The best order of 9 unequal line charges in a linear harmonic trap

9 classical particles move on the x axis: 4 of kind A (charge q = 2, trap energy 0.5x²), 2 of kind B (charge q = 3, trap energy 0.5x²) and 3 of kind C (charge q = 9, trap energy 0.5x²). A pair at distance r adds −qq′ ln r. Find the order in the ground state, and enclose its energy E₀.

Bounds, including the cost of other orders, are rounded outwards (lower ones down, upper ones up), and the closest rival's energy down and its slack up. Percentages come from the printed bounds.

Clusters first. Write each trap energy as kx²/2. The k total 9, so Lagrange's identity bounds the trap energy below by Σ_pairs kk′r²/18, and each pair can be minimized alone.
pair | number | energy | best r | minimum
AA | 6 | (1/18)r² − 4 ln r | 6 | −5.1670
AB | 8 | (1/18)r² − 6 ln r | 7.348 | −8.9670
AC | 12 | (1/18)r² − 18 ln r | 12.728 | −36.7884
BB | 1 | (1/18)r² − 9 ln r | 9 | −15.2750
BC | 6 | (1/18)r² − 27 ln r | 15.588 | −60.6563
CC | 3 | (1/18)r² − 81 ln r | 27 | −226.4628
So E₀ ≥ −1602.80. The sum of a triple's three such pair energies has the minimum (certified as below) AAA −14.115 (×4), AAB −21.715 (×12), AAC −77.357 (×18), BAB −31.963 (×4), BAC −105.646 (×24), CAC −299.952 (×12), BBC −133.469 (×3), CBC −347.120 (×6), CCC −651.316 (×1). Each pair lies in 7 triples, and dividing the total by 7 gives E₀ ≥ −1586.67. The 126 clusters of 4, divided by 21, give −1566.86. The 126 clusters of 5, divided by 35, give −1546.56.

In a fixed order each pair energy is convex in x′ − x, so it lies above its tangent at trial positions, a constant force qq′/r. The particles then decouple. With G the net force on one from the others, minimizing kx²/2 − Gx gives E ≥ E_trial − Σ (kx − G)²/(2k) for that whole order. Take CBBAAAACC at −15.7, −6.9, −4.2, −2.1, −0.5, 1, 2.6, 8.2, 17.6. For each later particle, a row gives the distance, the pair energy and the force on that particle.
C₁ | 8.8, −58.718, 3.068 | 11.5, −65.943, 2.348 | 13.6, −46.981, 1.324 | 15.2, −48.983, 1.184 | 16.7, −50.677, 1.078 | 18.3, −52.324, 0.984 | 23.9, −257.084, 3.389 | 33.3, −283.95, 2.432
B₂ | 2.7, −8.939, 3.333 | 4.8, −9.412, 1.25 | 6.4, −11.138, 0.938 | 7.9, −12.401, 0.759 | 9.5, −13.508, 0.632 | 15.1, −73.297, 1.788 | 24.5, −86.364, 1.102
B₃ | 2.1, −4.452, 2.857 | 3.7, −7.85, 1.622 | 5.2, −9.892, 1.154 | 6.8, −11.502, 0.882 | 12.4, −67.978, 2.177 | 21.8, −83.212, 1.239
A₄ | 1.6, −1.88, 2.5 | 3.1, −4.526, 1.29 | 4.7, −6.19, 0.851 | 10.3, −41.979, 1.748 | 19.7, −53.651, 0.914
A₅ | 1.5, −1.622, 2.667 | 3.1, −4.526, 1.29 | 8.7, −38.94, 2.069 | 18.1, −52.126, 0.994
A₆ | 1.6, −1.88, 2.5 | 7.2, −35.533, 2.5 | 16.6, −50.569, 1.084
A₇ | 5.6, −31.01, 3.214 | 15, −48.745, 1.2
C₈ | 9.4, −181.497, 8.617
particle | G | kx | slack
C₁ | −15.807 | −15.7 | 0.0057
B₂ | −6.734 | −6.9 | 0.014
B₃ | −4.25 | −4.2 | 0.0013
A₄ | −1.872 | −2.1 | 0.026
A₅ | −0.776 | −0.5 | 0.038
A₆ | 0.864 | 1 | 0.0092
A₇ | 2.725 | 2.6 | 0.0078
C₈ | 8.268 | 8.2 | 0.0023
C₉ | 17.582 | 17.6 | 0.00016
The rows' pair energies sum to −864.66 − 215.059 − 184.886 − 108.226 − 97.214 − 87.982 − 79.755 − 181.497, and the trap adds 350.580. The minimum for CBBAAAACC is therefore in [−1468.81, −1468.69].

trial for CBBAAAACC | lower | upper | gap/(Σ_pairs qq′)
equal spacing 4.2 from −16.8, matched to the equilibrium | −1775 | −1322 | 65%
equilibrium rounded to 0.1 | −1468.81 | −1468.69 | 0.017%
equilibrium rounded to 0.01 | −1468.71993 | −1468.71914 | 0.00011%
equilibrium rounded to 0.001 | −1468.7193002 | −1468.7192911 | 1.3×10⁻⁶%
Here Σ_pairs qq′ = 702. Measured from the final upper bound, the cluster bounds leave 19%, 17%, 14% and 11%.

The closest rival, CBAAAABCC, taken at −15.6, −6.6, −4, −2.4, −0.9, 0.6, 2.7, 8.4, 17.8, has the unbalanced forces 0.073, 0.103, 0.027, −0.042, −0.097, 0.003, −0.186, 0.256, −0.137, so it can't go below its energy less its slack, −1466.326 − 0.074 = −1466.4. Certifying all 636 orders (up to reflection) at their equilibria, in interval arithmetic, took 1.6 s. The table has the lowest 14 and the highest two.
rank | order | spacings | E, at least
1 | CBBAAAACC | 8.89, 2.66, 2.13, 1.52, 1.52, 1.65, 5.60, 9.38 | −1468.7192928
2 | CBAAAABCC | 8.99, 2.57, 1.58, 1.49, 1.51, 2.07, 5.79, 9.31 | −1466.35
3 | CBABAAACC | 8.95, 2.54, 1.76, 1.90, 1.53, 1.65, 5.60, 9.37 | −1466.32
4 | CBAABAACC | 8.98, 2.56, 1.57, 1.74, 1.84, 1.65, 5.61, 9.36 | −1465.19
5 | CBAAABACC | 8.99, 2.57, 1.58, 1.49, 1.82, 1.91, 5.60, 9.34 | −1465.16
6 | CABAAABCC | 9.15, 1.82, 2.09, 1.51, 1.51, 2.08, 5.79, 9.30 | −1461.91
7 | CABBAAACC | 9.12, 1.78, 2.27, 1.92, 1.53, 1.65, 5.61, 9.37 | −1461.80
8 | CABABAACC | 9.14, 1.80, 2.08, 1.76, 1.84, 1.65, 5.61, 9.35 | −1460.69
9 | CABAABACC | 9.15, 1.81, 2.08, 1.51, 1.83, 1.91, 5.61, 9.33 | −1460.69
10 | CAABAABCC | 9.24, 1.70, 1.69, 1.90, 1.53, 2.08, 5.80, 9.30 | −1459.29
11 | CAABABACC | 9.23, 1.69, 1.68, 1.90, 1.85, 1.91, 5.61, 9.33 | −1458.04
12 | CAABBAACC | 9.22, 1.69, 1.67, 2.16, 1.85, 1.65, 5.62, 9.34 | −1458.01
13 | CAAABABCC | 9.27, 1.72, 1.51, 1.69, 1.85, 2.09, 5.80, 9.28 | −1457.89
14 | CAAAABBCC | 9.28, 1.73, 1.52, 1.46, 1.79, 2.38, 5.79, 9.27 | −1457.57
635 | AABCCCABA | 1.44, 1.26, 2.74, 6.12, 6.09, 2.19, 2.05, 1.41 | −1119.09
636 | AABCCCBAA | 1.44, 1.26, 2.73, 6.11, 6.11, 2.73, 1.26, 1.44 | −1113.03
The first equilibrium's energy is at most −1468.7192927. So −1468.7192928 ≤ E₀ ≤ −1468.7192927, and the ground state is CBBAAAACC. Any inequivalent order costs at least 2.3 more, about 0.33% of Σ_pairs qq′.